Moment hierarchy for a compass–Γ-type model on the triangle-decorated square lattice, K = (−1, −1), Γ = 1

Spins 1/2 with Pauli matrices σ = (X, Y, Z) sit on the infinite square lattice with an extra site joined to both ends of every bond. Its 2D cell has three sites (A, B1, B2), and A(1,0) is A shifted by (1,0) cells. Each cell's six bonds form two symmetry classes:
class 1, K₁ = −1: x-bonds A–A(1,0), A–A(0,1) (original bonds, making a connected net)
class 2, K₂ = −1: y-bonds A–B1, A–B2(0,−1); z-bonds A–B1(−1,0), A–B2 (making a connected net)
H = Σ K σᵞᵢσᵞⱼ + Γ Σ (σᵅᵢσᵝⱼ + σᵝᵢσᵅⱼ) counts each bond once, with Γ = 1. Here γ is the bond's own axis, and α and β are the other two. Bound the ground-state energy per site, e.

Bounds and proved ranges are rounded outwards (lower ends down, upper ends up). Gaps and percentages come from the printed numbers.

Let k₁, k₂ be the means of ⟨σᵞσᵞ⟩ over each class and g₁, g₂ those of ⟨σᵅσᵝ + σᵝσᵅ⟩ over each class. Then e = −(2/3)k₁ − (4/3)k₂ + (2/3)g₁ + (4/3)g₂. A symmetry that permutes the bonds' axes permutes X, Y and Z with them, by a rotation that includes time reversal if the permutation is odd. One bond is diagonal in Bell states, with levels 1, 1, −3, 1. Term by term, e ≥ −2 × 3 = −6.0000.

Any state bounds e from above. These repeat a unit along the given cell vectors, perhaps with commuting or disjoint gates on top, so that interval arithmetic can evaluate them on the infinite lattice.
optimized unit | repeated by | e ≤
three unentangled spins | (1,0) (0,1) | −1.6887
three spins with 6 commuting gates exp(−iθSᶻSᶻ), one a bond, in local axes | (1,0) (0,1) | −1.9767
one 12-site cluster | (2,0) (1,−2) | −1.9794
one 15-site cluster joined by three 4-site gates | (2,−1) (1,2) | −2.0876

The matrix ⟨P†Q⟩ over any list of operators is positive semidefinite in every state. A ground state averaged over symmetries keeps its energy, so entries can be equated under translations and 4 point operations, and many vanish or coincide by spin symmetries and time reversal. Optimizing over the remaining entries, or moments, is a semidefinite program, whose dual certificate is verified in interval arithmetic. Lists are centred on A and B1, with 1 included, and reach is the sum of an operator's sites' distances from the centre, in bonds. For example, with A, A(1,0), B1, B2 as sites 0 to 3, the matrix's real part includes
P \ Q | X₀ | X₁ | Y₃ | iZ₀Y₂ | iZ₀Z₁
X₀ | 1 | k₁ | ⟨X₀Y₃⟩ | k₂ | ⟨Y₀Z₁⟩
X₁ | k₁ | 1 | ⟨X₁Y₃⟩ | 0 | ⟨Z₀Y₁⟩
Y₃ | ⟨X₀Y₃⟩ | ⟨X₁Y₃⟩ | 1 | 0 | 0
iZ₀Y₂ | k₂ | 0 | 0 | 1 | ⟨Z₁Y₂⟩
iZ₀Z₁ | ⟨Y₀Z₁⟩ | ⟨Z₀Y₁⟩ | 0 | ⟨Z₁Y₂⟩ | 1

rung | operators added (how many at each centre) | moments | e ≥ | relative gap to −2.0876 | uncertified k₁, k₂, g₁, g₂ | seconds
1 | X, Y, Z to reach 1 (27+9); H's own bond strings to reach 1 (24+6) | 76 | −2.3358 | 12% | 0.42, 0.43, −0.47, −0.88 | <0.1
2 | X, Y, Z to reach 2 (87+45); H's own bond strings to reach 2 (36+9) | 410 | −2.3310 | 12% | 0.42, 0.43, −0.47, −0.88 | 0.4
3 | other Pauli strings on bonds to reach 2 (72+18) | 959 | −2.2365 | 7.1% | 0.41, 0.42, −0.40, −0.85 | 1
4 | X, Y, Z to reach 4 (315+237); H's own bond strings to reach 3 (108+45) | 3496 | −2.2157 | 6.1% | 0.41, 0.41, −0.37, −0.86 | 34

Starting from rung 3's −2.2365, each group of operators is either dropped or extended by one shell, and the extensions' gains were used to choose rung 4:
operators | e ≥ if dropped | next reach (how many) | moments | e ≥ if extended
X, Y, Z | −2.3439 | 3 (183+123) | 1401 | −2.2203
H's own bond strings | −2.2506 | 3 (108+45) | 2432 | −2.2359
other Pauli strings on bonds | −2.3310 | not run | – | –
Dropping X, Y, Z costs most, 0.1074 or 72% of that rung's gap. Of the extensions that were run, that of X, Y, Z gains most, 0.0162 or 11% of that rung's gap.

Rung 4 raises the −6.0000 found by hand to −2.2157, with a separate certificate that isn't printed. So −2.2157 ≤ e ≤ −2.0876, which is 0.3989 to 0.5270 below the unentangled state's −1.6887. Diagonalizing 15 sites with periods (2,−1) (1,2) gives an uncertified −2.1027. Minimizing and maximizing a mean under rung 3 and e ≤ −2.0876 bounds it too.
symmetry-averaged mean | rung 4, uncertified | best trial state | proved range
k₁ | 0.413 | 0.622 | 0.006 to 0.833
k₂ | 0.410 | 0.307 | 0.173 to 0.563
g₁ | −0.368 | −0.148 | not run
g₂ | −0.861 | −0.873 | −1.034 to −0.517

At other values of Γ, rung 3 and a state with commuting gates, its repeating unit and angles chosen afresh for each row, give these bounds, beside the rung's uncertified means:
Γ | e ≥ | e ≤ | relative gap | k₁ | k₂ | g₁ | g₂
0.25 | −1.2382 | −1.1300 | 9.6% | 0.54 | 0.44 | −0.24 | −0.75
0.5 | −1.5519 | −1.4024 | 11% | 0.48 | 0.43 | −0.32 | −0.83
0.75 | −1.8886 | −1.6866 | 12% | 0.44 | 0.43 | −0.37 | −0.84
1.25 | −2.5911 | −2.2703 | 14% | 0.38 | 0.41 | −0.42 | −0.86
1.5 | −2.9503 | −2.5664 | 15% | 0.36 | 0.41 | −0.44 | −0.86
2 | −3.6778 | −3.1632 | 16% | 0.33 | 0.40 | −0.46 | −0.87